A moment hierarchy for spins 3/2 and 2 on a tube of 7 stacked triangles

Sites 1…9, 13…21 have spin s = 3/2; sites 10, 11, 12 have spin s = 2. H = Σ J Sᵢ·Sⱼ over 39 bonds:
J = 3 on 4–7, 5–8, 6–9, 13–16, 14–17, 15–18
J = 2 on 7–10, 8–11, 9–12, 10–13, 11–14, 12–15
J = 1 on 1–2, 1–3, 1–4, 2–3, 2–5, 3–6, 4–5, 4–6, 5–6, 7–8, 7–9, 8–9, 10–11, 10–12, 11–12, 13–14, 13–15, 14–15, 16–17, 16–18, 16–19, 17–18, 17–20, 18–21, 19–20, 19–21, 20–21
It has 8.6×10¹² states and 12 site symmetries. Enclose its ground-state energy E₀.

Bounds are rounded outwards (lower ones down, upper ones up). Gaps and percentages come from the printed bounds.

Luttinger–Tisza. As a matrix, J + diag(μ) ⪰ 0 for μ = 2 on {1,2,3,19,20,21}, 5.01 on {4,5,6,16,17,18}, 6.53 on {7,8,9,13,14,15} and 4.17 on {10,11,12}. Then H + ½Σ μSᵢ² is a sum of squares, and E₀ ≥ −½Σ μ s(s+1) = −½(6×2×3.75 + 6×5.01×3.75 + 6×6.53×3.75 + 3×4.17×6) ≥ −189.86. With s² instead, unentangled states have ⟨H⟩ ≥ −116.42.

Or split H into solvable pieces and their symmetry images, and add up the minima. S(A) sums the spins on the sites A:
  0.5 S(1,2,3)² ≥ 0.5×(1/2)×(3/2) = 0.375; likewise S(19,20,21)²
  S₄·S(1,7) ≥ −(3/2)×(3 + 1) = −6; likewise S₅·S(2,8), S₆·S(3,9), S₁₆·S(13,19), S₁₇·S(14,20) and S₁₈·S(15,21)
  0.5 S(4,5,6)² ≥ 0.5×(1/2)×(3/2) = 0.375; likewise S(16,17,18)²
  2 S₇·S(4,10) ≥ −2×(3/2)×(7/2 + 1) = −13.5; likewise S₈·S(5,11), S₉·S(6,12), S₁₃·S(10,16), S₁₄·S(11,17) and S₁₅·S(12,18)
  0.5 S(7,8,9)² ≥ 0.5×(1/2)×(3/2) = 0.375; likewise S(13,14,15)²
  0.5 S(10,11,12)² ≥ 0
Pairs in several pieces get their full J: 2 + 1 = 3 on 4–7 (and pairs equivalent by symmetry). Subtract the squares' s(s+1) terms, 9×3.75 + 1.5×6 = 42.75. So E₀ ≥ 2×0.375 − 6×6 + 2×0.375 − 6×13.5 + 2×0.375 − 42.75 = −157.5. Luttinger–Tisza's optimum would make 2 S₇·S(4,10) ≈ −17.0, below its minimum.

Matrix-product states of spin 0 keeping 10, 30, 100 and 300 multiplets (26 s) certify E₀ ≤ −134.92, −137.93, −138.65 and −138.71. From below, minimize ⟨H⟩ over moments that obey ⟨O†O⟩ ≥ 0 for O in a growing span of operators, and two commutator conditions that any ground state meets. Quadratics are Sᵢ·Sⱼ, Sᵢ×Sⱼ and the symmetric traceless tensors SᵢᵃSⱼᵇ (also with i = j). Gaps are relative to the best trial energy, −138.71:
  the identity and the 21 spins, which is Luttinger–Tisza with the best μ (28 moments, <0.1 s): E₀ ≥ −189.68, gap 37%
  + quadratics on the 39 bonds (351 moments, 0.2 s): E₀ ≥ −142.53, gap 2.8%
  + quadratics on 90 pairs within distance 2 (1013 moments, 1 s): E₀ ≥ −141.75, gap 2.2%
  + quadratics on all 210 pairs (2052 moments, 15 s): E₀ ≥ −141.10, gap 1.7%
  + ⟨[H, Sᵢ·Sⱼ×Sₖ]⟩ = 0 (2052 moments, 17 s): E₀ ≥ −141.05, gap 1.7%
  + ⟨[O†, [H, O]]⟩ ≥ 0 (2052 moments, 33 s): E₀ ≥ −140.76, gap 1.5%
So −6.703 ≤ E₀/21 ≤ −6.605. Entanglement gains at least −116.42 + 138.71 = 22.29, and the enclosure's width, 2.05, is 9.2% of that.

The quadratics gain 48.58 in reaching −141.10. That bound falls to −144.80 (8% of the gain lost) without Sᵢ·Sⱼ, falls to −168.95 (57% of the gain lost) without Sᵢ×Sⱼ and barely changes without the tensors.

Uncertified mean ⟨Sᵢ·Sⱼ⟩ in the last relaxation (trial state in brackets), for 75 of the 210 pairs:
  distance 1: −1.60 (−1.53) on 6 pairs like 1–2, −2.58 (−2.53) on 6 pairs like 1–4, −1.24 (−1.17) on 6 pairs like 4–5, −2.94 (−2.94) on 6 pairs like 4–7, −1.15 (−1.09) on 6 pairs like 7–8, −3.47 (−3.45) on 6 pairs like 7–10, −2.28 (−2.17) on 3 pairs like 10–11
  distance 2: 1.09 (1.04) on 12 pairs like 1–5
  distance 3: −0.97 (−0.96) on 12 pairs like 1–8
  distance 4: 1.26 (1.24) on 12 pairs like 1–11
The pieces' gap of 14% arises as the trial state's unrounded correlations give 0.5 S(1,2,3)² ≈ 1.02 against 0.375, S₄·S(1,7) ≈ −5.47 against −6, 0.5 S(4,5,6)² ≈ 2.1 against 0.375, 2 S₇·S(4,10) ≈ −12.77 against −13.5, 0.5 S(7,8,9)² ≈ 2.4 against 0.375 and 0.5 S(10,11,12)² ≈ 2.5 against 0.

With ⟨H⟩ at most the trial energy, quadratics and commutators certify that in any ground state ⟨Sᵢ·Sⱼ⟩, averaged over the 6 pairs like 7–8, is in [−1.27, −0.85], out of [−3.75, 2.25]. Likewise S(S+1) ≤ 10.8, so the total spin is at most 2.